A one-dimensional cluster A₃BC with contact forces

The real line holds three bosons A of mass 9, one particle B of mass 9 and one particle C of mass 1. H = Σpᵢ²/2mᵢ + Σgᵢⱼδ(xᵢ − xⱼ) over ten pairs (ħ = 1), where g(AA) = −1, g(AB) = −2, g(AC) = −3 and g(BC) = −2. Is A₃BC stable, and where is the bottom E of its spectrum?

Decimal bounds, including those on the margin of stability, are rounded outwards (lower ones down, upper ones up). Percentages come from the printed bounds.

A pair of reduced mass μ has the cusp exp(−κ|x|), with κ = −μg: κ(AA) = 1 × 9/2 = 9/2, κ(AB) = 2 × 9/2 = 9, κ(AC) = 3 × 9/10 = 27/10 and κ(BC) = 2 × 9/10 = 9/5. So A₂ is bound at −½ × 9/2 × 1 = −9/4, AB is bound at −½ × 9 × 2 = −9, AC is bound at −½ × 27/10 × 3 = −81/20 and BC is bound at −½ × 9/5 × 2 = −9/5.

Hall–Post: the internal kinetic energy is the sum of the pairs' relative ones with weights (mᵢ + mⱼ)/37, and each weight divides that pair's energy. That gives E ≥ −3 × (9/4)/(18/37) − 3 × 9/(18/37) − 3 × (81/20)/(10/37) − (9/5)/(10/37) = −12099/100 = −120.9900.

Barta: E is at least the least Hψ/ψ of any positive ψ. The product ψ of the ten cusps cancels every δ, and decays in each gap at the rate a = Σκ of the pairs spanning it. With vᵢ = −∂ᵢ ln ψ/mᵢ, the ten orderings up to reflection have
ordering | a | v | Hψ/ψ = −Σ½mv² | probability
AAABC | 207/10, 162/5, 351/10, 99/10 | −23/10, −13/10, −3/10, 14/5, 99/10 | −1161/10 | 0.1256
AAACB | 207/10, 162/5, 351/10, 144/5 | −23/10, −13/10, −3/10, 63/10, 16/5 | −4887/50 | 0.0432
AABAC | 207/10, 162/5, 126/5, 99/10 | −23/10, −13/10, 4/5, 17/10, 99/10 | −963/10 | 0.1750
AABCA | 207/10, 162/5, 126/5, 207/10 | −23/10, −13/10, 4/5, 9/2, 23/10 | −3411/50 | 0.0837
AACAB | 207/10, 162/5, 63/2, 144/5 | −23/10, −13/10, 9/10, 3/10, 16/5 | −783/10 | 0.0481
AACBA | 207/10, 162/5, 63/2, 207/10 | −23/10, −13/10, 9/10, 6/5, 23/10 | −621/10 | 0.0670
ABAAC | 207/10, 63/2, 126/5, 99/10 | −23/10, −6/5, 7/10, 17/10, 99/10 | −189/2 | 0.1800
ABACA | 207/10, 63/2, 126/5, 207/10 | −23/10, −6/5, 7/10, 9/2, 23/10 | −3321/50 | 0.0861
ACAAB | 207/10, 126/5, 63/2, 144/5 | −23/10, −9/2, −7/10, 3/10, 16/5 | −4131/50 | 0.0619
BAAAC | 144/5, 63/2, 126/5, 99/10 | −16/5, −3/10, 7/10, 17/10, 99/10 | −1107/10 | 0.1294
The least value, in AAABC, proves E ≥ −1161/10 = −116.1000. The probabilities go as 1/Πa, and averaging with their unrounded values gives E ≤ −91.4635.

The v need not be a gradient. Squaring ∂ᵢ + mᵢvᵢ proves E ≥ −max Σ½mv² whenever the separation speeds of two neighbours, before and after their exchange, add up to at least −2g: 2 for AA, 4 for AB, 6 for AC and 4 for BC. The optimum rounds to this, with v reversed and negated in mirror images.
ordering | v | Σ½mv²
AAABC | −2.16, −1.16, −0.16, 2.51, 8.68 | 93.18725
AAACB | −2.28, −1.28, −0.28, 5.41, 3.24 | 92.99165
AABAC | −2.35, −1.35, 0.69, 2.02, 8.93 | 93.4292
AABCA | −2.57, −1.57, 0.63, 3.99, 3.08 | 93.249
AACAB | −2.6, −1.6, 0.56, 0.87, 3.26 | 93.32705
AACBA | −2.69, −1.69, 0.71, 1.35, 2.96 | 93.2954
ABAAC | −2.54, −1.12, 0.84, 1.84, 8.96 | 93.2282
ABACA | −2.78, −1.25, 0.55, 4.15, 3.03 | 93.0956
ACAAB | −2.93, −4.2, −0.36, 0.64, 3.11 | 93.4029
BAAAC | −2.93, −0.35, 0.65, 1.65, 8.92 | 93.119
In ABAAC, for instance, AB has 1.42 + 2.58 = 4 with BAAAC, BA has 1.96 + 2.04 = 4 with AABAC, AA has 2 × 1 = 2 and AC has 7.12 − 1.12 = 6 with ABACA. Hence E ≥ −93.4292.

For an upper bound, let the rate in a gap depend freely on the two groups that it separates: a = 22.5 for A–A₂BC, 28 for B–A₃C, 9 for C–A₃B, 33.7 for A₂–ABC, 32.9 for AB–A₂C, 26.6 for AC–A₂B and 33.6 for BC–A₃.
ordering | probability, rounded to sum to 1 | v | Σ½mv² | contacts Σga
AAABC | 0.1410 | −2.5, −56/45, 1/90, 41/15, 9 | 109.2 | −22.5 − 33.7 − 67.2 − 18 = −141.4
AAACB | 0.0453 | −2.5, −56/45, 1/90, 5.6, 28/9 | 94.33 | −22.5 − 33.7 − 100.8 − 56 = −213
AABAC | 0.1781 | −2.5, −56/45, 71/90, 88/45, 9 | 95.60 | −22.5 − 67.4 − 53.2 − 27 = −170.1
AABCA | 0.0712 | −2.5, −56/45, 71/90, 4.1, 2.5 | 74.42 | −22.5 − 67.4 − 53.2 − 67.5 = −210.6
AACAB | 0.0463 | −2.5, −56/45, 0.8, 49/90, 28/9 | 80.30 | −22.5 − 101.1 − 98.7 − 56 = −278.3
AACBA | 0.0576 | −2.5, −56/45, 0.8, 52/45, 2.5 | 69.55 | −22.5 − 101.1 − 65.8 − 45 = −234.4
ABAAC | 0.1824 | −2.5, −52/45, 0.7, 88/45, 9 | 94.05 | −45 − 65.8 − 26.6 − 27 = −164.4
ABACA | 0.0729 | −2.5, −52/45, 0.7, 4.1, 2.5 | 72.87 | −45 − 65.8 − 79.8 − 67.5 = −258.1
ACAAB | 0.0586 | −2.5, −4.1, −0.7, 49/90, 28/9 | 83.62 | −67.5 − 79.8 − 32.9 − 56 = −236.2
BAAAC | 0.1466 | −28/9, −49/90, 0.7, 88/45, 9 | 104.8 | −56 − 32.9 − 26.6 − 27 = −142.5
The unrounded entries give E ≤ −92.3523, and sums of 3, 8 and 24 such functions, with identical particles told apart and then symmetrized, give −92.4818, −92.5530 and −92.5890 (3.4 s).

Against E ≤ −92.5890, relative gaps are 31% for Hall–Post, 25% for Barta and 0.70% for the unrounded v, whose bound is −93.2401 (30 ms). Uncertified, the optimum's multipliers (and the trial state) give probability 0.185 (0.182) to ABAAC, 0.183 (0.179) to AABAC and 0.160 (0.149) to BAAAC, the trial state's three likeliest orderings, while ⟨δ⟩ is 10.94 (11.19) for AA, 13.53 (13.51) for AB, 6.61 (6.42) for AC and 6.50 (6.33) for BC.

The same bound on the fragments gives thresholds of at least −52.7400 for C + A₃B, at least −48.7518 for A + A₂BC, at least −35.0087 for B + A₃C, at least −29.9052 for AC + A₂B, at least −24.0849 for AB + A₂C, at least −21.1333 for A₂ + ABC and −54/5 for BC + A₃. So A₃BC is stable, by at least 39.8490, or about 43% of |E|.